Raising a lower bound with cutting planes, one fixed square at a time: 5 electrons in 4 orbitals of the methylperoxyl radical with its C–O2–O3 angle at 125°

The methylperoxyl radical (CH₃O₂, SMILES CO[O], with its heavy atoms numbered from the left), with its C–O2–O3 angle set to 125°. Bond lengths in Å: C–O2 1.41; O2–O3 1.30. We keep 5 electrons in 4 localized ROHF/6-31G* orbitals of the doublet, and freeze the other 20. Filled in the mean field: 1 = σ(C–O2), 2 = π(O2–O3). Half filled: 3 = π*(O2–O3). Empty: 4 = σ*(C–O2).

Let a_p and b_p remove an up and a down electron from orbital p, and E_pq = a_p†a_q + b_p†b_q. Then H = Σ h_pq E_pq + ½ Σ (pq|rs) (E_pq E_rs − δ_qr E_ps) is defined by these rounded integrals, with h_pq = h_qp and (pq|rs) = (qp|rs) = (rs|pq). Any others are set to zero. That can drop small repulsion integrals, apart from their mean field, which we add to h. With that and the rounding, this H is only a model of the active space. Energies are in millihartree.
h11 = −3448, h22 = −2891, h33 = −2102, h44 = −1994, h14 = 473, h23 = −215
(11|11) = 858, (11|22) = 618, (11|33) = 368, (11|44) = 687, (22|22) = 687, (22|33) = 464, (22|44) = 502, (33|33) = 722, (33|44) = 318, (44|44) = 648
(12|12) = 59, (13|13) = 11, (14|14) = 169, (23|23) = 104, (24|24) = 21, (34|34) = 5
(11|14) = −125, (11|23) = 124, (22|14) = −156, (22|23) = 105, (33|14) = −66, (33|23) = −112, (44|14) = −27, (44|23) = 93
(12|13) = 25, (12|24) = −28, (12|34) = −14, (13|24) = −12, (13|34) = −6, (14|23) = −45, (24|34) = 9

E₀ is the lowest energy of this finite-basis H for 5 electrons with total spin 1/2. ⟨H⟩ is linear in the moments γ_pq = ⟨E_pq⟩ and Γ(pq|rs) = ⟨E_pq E_rs⟩ − δ_qr γ_ps, the spin-free one- and two-electron reduced density matrices (RDMs). As H is real, we can take the state to be real, with γ_pq = γ_qp and Γ(pq|rs) = Γ(rs|pq) = Γ(qp|sr). Minimizing ⟨H⟩ over all values of the moments that meet a chosen set of necessary conditions is a semidefinite program, and gives a lower bound (the variational 2-RDM method, or bootstrap).

Our operators are the excitations E_pq, the triplet excitations M_pq = √6 b_p†a_q, the singlet pairs S_pq = b_q a_p + b_p a_q, the triplet pairs T_pq = √6 a_q a_p, the hole pairs S† and T†, and c_p = √2 a_p and c†. The square roots only clear fractions. Averaging a state over all directions of its spin leaves γ and Γ unchanged, so we always do so, for trial states too. Then γ and Γ determine the averages of our operators' products. Normal ordering gives
⟨S_pq†S_rs⟩ = Γ(pr|qs) + Γ(ps|qr)
⟨T_pq†T_rs⟩ = Γ(pr|qs) − Γ(ps|qr)
For holes, add 2δ_pq w_rs + 2δ_rs w_pq − δ_ps w_rq − δ_rq w_ps to each Γ(pq|rs), where w = δ − γ.

The N-representability conditions that we impose are:
- Sum rules, two for the number of electrons and one for the total spin: Σ γ_pp = 5, Σ_r Γ(pq|rr) = 4γ_pq and Σ Γ(pq|qp) = −4.
- Box bounds: 0 ≤ γ_pp ≤ 2, 0 ≤ Γ(pp|qq) ≤ 4, and any other γ is within ±1 and Γ within ±2.
- ⟨A†A⟩ ≥ 0 for each single operator A above.
- The square O†O has ⟨O†O⟩ ≥ 0 for every real combination O of the operators in a chosen basis, so that their moment matrix ⟨A†B⟩ is positive semidefinite. It has a block for each type of operator, and the constant 1 counts as type E. Complete blocks give the P (S, T), Q (S†, T†) and G (E, M) conditions.

This H is small enough to diagonalize, so we do that first. To make a trial state, we take the main kets of the exact lowest state, and optimize and round their amplitudes. This trial state, which we don't normalize, gives an upper bound. In its kets, pq creates the singlet pair a_p†b_q† + a_q†b_p†, pp creates a_p†b_p†, and a lone p creates a_p†.
ψ = 500|11 22 3⟩ − 38|22 44 3⟩ − 9|14 33 2⟩ + 6|11 33 2⟩ − 6|11 44 3⟩ + 4|12 33 4⟩ − 4|22 34 1⟩ + 3|11 44 2⟩
Its energy is U ≈ −9346.961, and its correlation energy, counted from its first ket, is 15.0. The orbitals hold 1.99, 2.00, 1.00 and 0.01 electrons. By the gap we mean U minus the lower bound, and by a gain or loss a rise or fall of the lower bound. We also solve with complete blocks beforehand, and use that bound and E₀ to judge our progress and decide when to stop.

We start with these operators in the basis:
Complete blocks: E, M, S, T
The bound is then −9362.06.

Instead of enlarging the basis, we now add cutting planes: single conditions ⟨O†O⟩ ≥ 0, in which O has up to 5 terms with fixed coefficients. The most violated cut on a few operators is the lowest eigenvector of their moment matrix at the minimizer. We also try 1 − θ times that matrix plus θ times the trial state's, which favours an O that nearly annihilates ψ. The eigenvectors are scaled and rounded to integers.

If the square averages to −v at the minimizer and to s in ψ, then moving the minimizer a fraction v/(v + s) of the way to ψ satisfies the cut. So its gain has the ceiling gap × v/(v + s). At each step we search all the operators, in the basis or not, for small sets that give a violated cut, and shortlist up to ten by cheap estimates that use ψ. We make their cuts for θ = 0, 0.5, 0.8 and 0.95, and discard any that the minimizer satisfies. We try the rest by solving again, and keep the best. Those that we show or work through are picked afterwards: the winner, and a random sample that favours cuts from the same set. Choices are made before rounding, and ties or very near ties are broken arbitrarily. Gains, losses and computed bounds follow from the rounded gaps, so a very small gain or loss shows as zero. Moments, matrix entries, weights and other diagnostics are each rounded from unrounded values, so they can disagree in the last digits, or show as zero when small. Numbers are computed in floating point unless they are called proved. Proved bounds are rounded outwards, and the windows between them come from the printed numbers, as do percentages. By the minimizer we mean the optimal moments, taken near their analytic centre if they aren't unique.

The dual solution is a certificate: it writes ⟨H⟩ as the bound plus nonnegative terms, such as weighted squares. A term's slack is its value in ψ, so the slacks add up to the gap and show where the bound, or ψ, falls short. In a tight certificate, an operator's square can therefore have a large weight only if the operator nearly annihilates ψ. A certificate's split into squares isn't unique, so squares that we quote in different places can come from different splits.

Step 1. The gap is 15.10. We try 8 cuts, and show 4.
Slack in each block or other part of the certificate, leaving out any that rounds to zero: single operators 0.2, E 13.8, M 0.8, S 0.3.
Terms with most slack, taking at most one from each block: the square of E23 + 0.7 E11 + 0.65 E44 − 2.56 + … with weight 287 has 11.9.
The minimizer has Γ(23|23) = −0.18 (0.00 in ψ; coefficient 104 in ⟨H⟩, counting every term with this moment). For A = S22† and B = S33†,
⟨A†A⟩ = 4 − 4γ22 + 2Γ(22|22) = 0
⟨A†B⟩ = 2Γ(23|23) = −0.36, ⟨B†B⟩ = 4 − 4γ33 + 2Γ(33|33) = 0
In ψ, these entries are 0.001; 0, 0.00.
θ | O | ⟨O†O⟩ | in ψ | ceiling | gain
0 | A + B | −0.72 | 0.001 | 15.1 | 9.62
0.5 | S11† + S33† | −0.27 | 0.023 | 13.9 | 0.39
0 | 11 S11† + S44† | −1.5 | 0.11 | 14.1 | 0.39
0.5 | S22† + S23† | −0.12 | 0.001 | 15.0 | 3.77
We keep the square of S22† + S33†. Since S22† puts an electron into the nearly full π(O2–O3), it nearly annihilates ψ, and its square averages to only 0.0006 there.

Step 2. The gap is 5.48. We try 9 cuts, and show 4.
Slack by part: single operators 0.1, E 4.3, M 0.9, S 0.2.
Terms with most slack: the square of E11 + 0.98 E44 + 0.85 E22 − 3.61 + … with weight 293 has 2.6; the square of M24 + 0.37 M34 − 0.35 M13 − 0.26 M12 + … with weight 37 has 0.5.
The minimizer has γ33 = 1.08 (1.00 in ψ) and Γ(23|33) = 0.05 (−0.01 in ψ; coefficient −224 in ⟨H⟩). For A = S23† and B = S33†,
⟨A†A⟩ = 2 − γ22 − γ33 + Γ(22|33) + Γ(23|32) = 0.00
⟨A†B⟩ = −2γ23 + 2Γ(23|33) = 0.14, ⟨B†B⟩ = 4 − 4γ33 + 2Γ(33|33) = 0.00
In ψ, these entries are 0.00; 0.00, 0.00.
θ | O | ⟨O†O⟩ | in ψ | ceiling | gain
0 | A − B | −0.28 | <0.001 | 5.5 | 3.67
0.8 | 3 S22† + S11† | −0.29 | 0.050 | 4.7 | 0.28
0.5 | 2 S33† + S11† − S23† | −1.0 | 0.02 | 5.4 | 0.74
0.95 | S22† + S23† | −0.28 | 0.001 | 5.5 | 3.20
We keep the square of S23† − S33†. Since S23† puts an electron into the nearly full π(O2–O3), it nearly annihilates ψ, and its square averages to only 0.0002 there.

Step 3. The gap is 1.805. We try 11 cuts, and show 7.
The minimizer has Γ(12|43) = 0.006 (0.001 in ψ; coefficient −28 in ⟨H⟩). For A = S14† and B = S23†,
⟨A†A⟩ = 2 − γ11 − γ44 + Γ(11|44) + Γ(14|41) = 0.0025
⟨A†B⟩ = Γ(12|43) + Γ(13|42) = 0.00557, ⟨B†B⟩ = 2 − γ22 − γ33 + Γ(22|33) + Γ(23|32) = 0
In ψ, these entries are 0.00199; 0.00057, 0.00018.
θ | O | ⟨O†O⟩ | in ψ | ceiling | gain
0 | A − B | −0.0086 | 0.0010 | 1.62 | 0.222
0.5 | 3B − 2A | −0.057 | 0.0027 | 1.72 | 0.188
0.8 | 2B − A | −0.020 | 0.0004 | 1.77 | 0.147
0.95 | 3B − A | −0.031 | 0.0002 | 1.79 | 0.081
0.95 | 3 S33† + S11† | −0.89 | 0.024 | 1.76 | 0.600
0.5 | 13 S11† + S44† | −0.78 | 0.001 | 1.80 | 0.115
0.95 | T14† − T23† | −0.010 | 0.0001 | 1.79 | 0.132
We keep the square of 3 S33† + S11†.

Step 4. The gap is 1.205. We try 15 cuts, and show 8.
Slack by part: single operators 0.12, E 0.51, M 0.52, S 0.01, cuts 0.05.
The minimizer has Γ(24|24) = −0.051 (−0.024 in ψ; coefficient 21 in ⟨H⟩) and Γ(12|12) = −0.0006 (0.0018 in ψ; coefficient 59 in ⟨H⟩). For A = S11†, B = S22† and C = S44†,
⟨A†A⟩ = 4 − 4γ11 + 2Γ(11|11) = 0.019
⟨A†B⟩ = 2Γ(12|12) = −0.0012, ⟨B†B⟩ = 4 − 4γ22 + 2Γ(22|22) = 0.003
⟨A†C⟩ = 2Γ(14|14) = −0.305, ⟨B†C⟩ = 2Γ(24|24) = −0.102, ⟨C†C⟩ = 4 − 4γ44 + 2Γ(44|44) = 3.97
In ψ, these entries are 0.02294; 0.00362, 0.0006; −0.3018, −0.0477, 3.97.
θ | O | ⟨O†O⟩ | in ψ | ceiling | gain
0 | 9A + 7B + C | −1.4 | 0.21 | 1.05 | 0.195
0.5 | 10A + 7B + C | −1.7 | 0.10 | 1.14 | 0.231
0.8 | 11A + 8B + C | −2.1 | 0.02 | 1.19 | 0.245
0.95 | 12A + 9B + C | −2.5 | <0.01 | 1.21 | 0.240
0.5 | 10 S11† + 7 S22† + 5 S33† + S44† | −2.4 | 0.10 | 1.16 | 0.123
0 | 12 S11† + 7 S33† + S44† | −1.5 | 0.04 | 1.17 | 0.046
0.5 | 13 S11† + S44† | −0.77 | 0.001 | 1.20 | 0.068
0.5 | 2 S24† − S12† | −0.0033 | 0.00050 | 1.05 | 0.040
We keep the square of 11 S11† + 8 S22† + S44†. To see why S11† and S44† go together, note that S11†|22 44 3⟩ = S44†|11 22 3⟩. These kets have amplitudes −38 and 500 in ψ, so they cancel in S11† + 0.076 S44†. Its square averages to less than 0.00001 in ψ, against 0.023 for S11† alone.

Step 5. The gap is 0.960. We try 14 cuts, and show 5.
Terms with most slack: the square of M24 + 0.12 M34 + 0.06 M12 + 0.06 M13 + … with weight 127 has 0.20; the square of E21 + 0.45 E13 − 0.33 E34 − 0.18 E24 + … with weight 63 has 0.15.
The minimizer has Γ(14|22) = 0.020 (0.014 in ψ; coefficient −312 in ⟨H⟩). For A = S24† and B = S12†,
⟨A†A⟩ = 2 − γ22 − γ44 + Γ(22|44) + Γ(24|42) = 0
⟨A†B⟩ = −γ14 + Γ(12|24) + Γ(14|22) = 0.00148, ⟨B†B⟩ = 2 − γ11 − γ22 + Γ(11|22) + Γ(12|21) = 0.00186
In ψ, these entries are 0.000242; 0.000405, 0.00115.
θ | O | ⟨O†O⟩ | in ψ | ceiling | gain
0 | 2A − B | −0.0041 | 0.00050 | 0.86 | 0.057
0.95 | 3A − B | −0.0070 | 0.00090 | 0.85 | 0.078
0 | 11 S11† + 11 S23† + S44† | −1.2 | 0.09 | 0.89 | 0.082
0.5 | 19 S12† − S34† | −0.53 | 0.12 | 0.78 | 0.113
0.8 | T14† − T23† | −0.0073 | 0.00006 | 0.95 | 0.081
We keep the square of 19 S12† − S34†. Note that S12†|14 33 2⟩ = −S34†|11 22 3⟩ and S12†|12 33 4⟩ = 2 S34†|11 22 3⟩. In ψ, |14 33 2⟩, |12 33 4⟩ and |11 22 3⟩ have amplitudes −9, 4 and 500, so they cancel in S12† − 0.034 S34†. Its square averages to less than 0.000001 in ψ, against 0.0011 for S12† alone.

Step 6. The gap is 0.847. We try 14 cuts, and show 7.
The minimizer has Γ(24|34) = −0.023 (−0.006 in ψ; coefficient 18 in ⟨H⟩) and Γ(12|13) = −0.0011 (0.0005 in ψ; coefficient 50 in ⟨H⟩). For A = S11†, B = S23† and C = S44†,
⟨A†A⟩ = 4 − 4γ11 + 2Γ(11|11) = 0.0228
⟨A†B⟩ = 2Γ(12|13) = −0.00226, ⟨B†B⟩ = 2 − γ22 − γ33 + Γ(22|33) + Γ(23|32) = 0
⟨A†C⟩ = 2Γ(14|14) = −0.301, ⟨B†C⟩ = 2Γ(24|34) = −0.046, ⟨C†C⟩ = 4 − 4γ44 + 2Γ(44|44) = 3.97
In ψ, these entries are 0.02294; 0.0009, 0.0002; −0.3018, −0.0116, 3.97.
θ | O | ⟨O†O⟩ | in ψ | ceiling | gain
0 | 10A + 10B + C | −1.1 | 0.20 | 0.72 | 0.091
0.5 | 11A + 11B + C | −1.5 | 0.09 | 0.80 | 0.107
0.8 | 12A + 12B + C | −1.7 | 0.04 | 0.83 | 0.112
0.95 | 13A + 10B + C | −1.5 | 0.02 | 0.84 | 0.102
0 | S14† − S23† | −0.0045 | 0.0010 | 0.69 | 0.049
0.8 | 3 S33† + S22† | −0.0072 | 0.0019 | 0.67 | 0.025
0.8 | T14† − T23† | −0.0059 | 0.00006 | 0.84 | 0.046
We keep the square of 12 S11† + 12 S23† + S44†.

Step 7. The gap is 0.735. We try 20 cuts, and show 5.
Slack by part: single operators 0.14, E 0.12, M 0.35, S 0.02, cuts 0.11.
The minimizer has Γ(23|23) = −0.0007 (0.0000 in ψ; coefficient 104 in ⟨H⟩). For A = S33† and B = S22†,
⟨A†A⟩ = 4 − 4γ33 + 2Γ(33|33) = 0
⟨A†B⟩ = 2Γ(23|23) = −0.00142, ⟨B†B⟩ = 4 − 4γ22 + 2Γ(22|22) = 0.00285
In ψ, these entries are 0.000143; 0, 0.00057.
θ | O | ⟨O†O⟩ | in ψ | ceiling | gain
0 | 2A + B | −0.0028 | 0.0011 | 0.53 | 0.031
0.5 | 3A + B | −0.0057 | 0.0019 | 0.55 | 0.023
0 | 14 S33† + 10 S11† − 9 S14† + 7 S22† + S44† | −2.3 | 0.19 | 0.68 | 0.047
0 | 17 S33† + 12 S11† − 10 S14† + S44† | −2.4 | 0.11 | 0.70 | 0.034
0.8 | 2 S33† − S14† + S22† | −0.018 | 0.0007 | 0.71 | 0.030
We keep the square of 14 S33† + 10 S11† − 9 S14† + 7 S22† + S44†.

Step 8. The gap is 0.688. We try 12 cuts, and show 5.
Terms with most slack: the square of M14 − 0.38 M44 − 0.2 M11 + 0.16 M23 + … with weight 116 has 0.14; the square of T14† with weight 232 has 0.09; the square of S12† − 0.05 S34† with weight 163 has 0.06.
The minimizer has Γ(12|43) = 0.0019 (0.0005 in ψ; coefficient −28 in ⟨H⟩) and γ44 = 0.0136 (0.0130 in ψ). For A = T14† and B = T23†,
⟨A†A⟩ = 6 − 3γ11 − 3γ44 + Γ(11|44) − Γ(14|41) = 0
⟨A†B⟩ = Γ(12|43) − Γ(13|42) = 0.0017, ⟨B†B⟩ = 6 − 3γ22 − 3γ33 + Γ(22|33) − Γ(23|32) = 0
In ψ, these entries are 0.00038; 0.00043, 0.00054.
θ | O | ⟨O†O⟩ | in ψ | ceiling | gain
0 | A − B | −0.0034 | 0.00006 | 0.68 | 0.020
0.5 | 17 S12† + 7 S13† − S34† | −0.81 | 0.40 | 0.46 | 0.116
0 | 3 S23† − 2 S14† | −0.020 | 0.0027 | 0.61 | 0.020
0 | 2 S33† + S22† | −0.0027 | 0.0011 | 0.49 | 0.027
0 | 40 S24† − S34† | −0.27 | 0.44 | 0.262 | 0.003
We keep the square of 17 S12† + 7 S13† − S34†.

Step 9. The gap is 0.572. We try 14 cuts, and show 6.
The minimizer has Γ(13|43) = 0.0016 (0.0003 in ψ; coefficient −12 in ⟨H⟩). For A = S14† and B = S33†,
⟨A†A⟩ = 2 − γ11 − γ44 + Γ(11|44) + Γ(14|41) = 0.0018
⟨A†B⟩ = 2Γ(13|43) = 0.0031, ⟨B†B⟩ = 4 − 4γ33 + 2Γ(33|33) = 0
In ψ, these entries are 0.0020; 0.00052, 0.00014.
θ | O | ⟨O†O⟩ | in ψ | ceiling | gain
0 | A − B | −0.0044 | 0.0011 | 0.46 | 0.007
0.5 | 2B − A | −0.011 | 0.0005 | 0.55 | 0.009
0.95 | 3B − A | −0.017 | 0.0001 | 0.57 | 0.010
0.8 | 3 S33† + S22† | −0.0051 | 0.0019 | 0.42 | 0.035
0.5 | 40 S24† − S34† | −0.39 | 0.44 | 0.269 | 0.008
0 | 3 T24† + T12† − T13† | −0.012 | 0.0003 | 0.56 | 0.038
We keep the square of 3 T24† + T12† − T13†.

Step 10. The gap is 0.534. We try 15 cuts, and show 4.
Slack by part: single operators 0.15, E 0.08, M 0.14, cuts 0.16.
The minimizer has Γ(12|43) = 0.0017 (0.0005 in ψ; coefficient −28 in ⟨H⟩). For A = T14† and B = T23†,
⟨A†A⟩ = 6 − 3γ11 − 3γ44 + Γ(11|44) − Γ(14|41) = 0
⟨A†B⟩ = Γ(12|43) − Γ(13|42) = 0.0019, ⟨B†B⟩ = 6 − 3γ22 − 3γ33 + Γ(22|33) − Γ(23|32) = 0
In ψ, these entries are 0.00038; 0.00043, 0.00054.
θ | O | ⟨O†O⟩ | in ψ | ceiling | gain
0 | A − B | −0.0038 | 0.00006 | 0.53 | 0.023
0.8 | 17 S33† − 12 S11† − 6 S14† − S44† | −1.8 | 0.02 | 0.53 | 0.006
0.8 | 2 S33† − S14† | −0.012 | 0.0005 | 0.51 | 0.006
0.8 | 40 S24† − S34† | −0.23 | 0.44 | 0.183 | 0.002
We keep the square of T14† − T23†.

Step 11. The gap is 0.511. We try 19 cuts, and show 5.
Terms with most slack: the square of T14† with weight 260 has 0.10; the square of S12† + 0.41 S13† − 0.06 S34† with weight 62 has 0.09; the square of E24 − 0.18 E13 + 0.14 E34 − 0.13 E21 + … with weight 143 has 0.07.
The minimizer has Γ(23|23) = −0.0004 (0.0000 in ψ; coefficient 104 in ⟨H⟩). For A = S33† and B = S22†,
⟨A†A⟩ = 4 − 4γ33 + 2Γ(33|33) = 0
⟨A†B⟩ = 2Γ(23|23) = −0.00077, ⟨B†B⟩ = 4 − 4γ22 + 2Γ(22|22) = 0.00154
In ψ, these entries are 0.000143; 0, 0.00057.
θ | O | ⟨O†O⟩ | in ψ | ceiling | gain
0 | 2A + B | −0.0015 | 0.0011 | 0.295 | 0.016
0.5 | 3A + B | −0.0031 | 0.0019 | 0.32 | 0.020
0.5 | 17 S33† − 12 S11† − 8 S14† − S44† | −1.8 | 0.04 | 0.50 | 0.003
0.8 | 2 S33† − S14† + S22† | −0.015 | 0.0007 | 0.49 | 0.006
0.95 | 3 S33† − S14† | −0.016 | 0.0001 | 0.51 | 0.003
We keep the square of 3 S33† + S22†.

Steps 12 to 14, showing only what we keep:
step | gap | θ | O | ⟨O†O⟩ | in ψ | ceiling | gain
12 | 0.491 | 0 | 22 S12† − S34† | −0.039 | 0.063 | 0.188 | 0.005
13 | 0.486 | 0.95 | 20 S33† − 13 S11† − 6 S14† − S44† | −2.0 | <0.01 | 0.49 | 0.004
14 | 0.482 | 0.5 | 17 S23† + 14 S22† + 10 S11† − 10 S14† + S44† | −1.0 | 0.06 | 0.45 | 0.026

With 14 cuts, the bound is −9347.417 and the gap is 0.456. We stop here, because the gap meets our target of 0.460. We did try 13 more cuts, which would have gained up to 0.032, but we leave them out. These are the cuts' weights in the final certificate, and what each is now worth:
step | gain when added | weight now | loss if removed now
1 | 9.62 | 0 | 0.000
2 | 3.67 | 92 | 0.316
3 | 0.600 | 0 | 0.000
4 | 0.245 | 0.23 | 0.079
5 | 0.113 | 0 | 0.000
6 | 0.112 | 0.078 | 0.012
7 | 0.047 | 0.032 | 0.048
8 | 0.116 | 0.25 | 0.122
9 | 0.038 | 3.7 | 0.015
10 | 0.023 | 7.9 | 0.010
11 | 0.020 | 7.0 | 0.023
12 | 0.005 | 0.14 | 0.006
13 | 0.004 | 0.0073 | 0.012
14 | 0.026 | 0.061 | 0.026
Putting the cuts' terms into the basis instead (14 more operators), so that the solver can choose the coefficients, leaves a gap of 0.369.

For comparison, we can always take the most violated cut that we find, with θ = 0. To offset the factors √6, we divide the violations in blocks M, T and T† by 3 before comparing them. That gives these cuts and gaps: S22† + S33† → 5.48; S22† + S23† − S33† → 2.252; S11† + S33† → 1.711; 8 S11† + 6 S22† + 5 S33† + S44† → 1.557; 10 S11† − 8 S33† + 6 S23† + S44† → 1.307; S14† − S23† + S33† → 1.296; 10 S12† + 8 S13† − S34† → 1.126; 11 S23† + 9 S11† + 6 S22† + S44† → 1.042; 2 S14† − 2 S33† − S22† → 0.863; 10 S11† + 9 S22† + S44† → 0.845. After as many cuts, the search above had 0.511.

Completing every block, which gives all of P, Q and G, would leave a gap of 0.365. Adding the T1 and T2 conditions as well, ⟨O†O + OO†⟩ ≥ 0 for every cubic O, would leave 0.044.

The sum-of-squares certificate for the conditions that we chose, rounded to rational numbers and verified in exact arithmetic, proves E₀ ≥ −9347.418.

With the trial state, we have proved −9347.418 ≤ E₀ ≤ −9346.960, a window of 0.458, or 3.1% of ψ's correlation energy. Our earlier diagonalization gave E₀ ≈ −9347.002, so the lower bound is off by 0.416 and the upper by 0.042.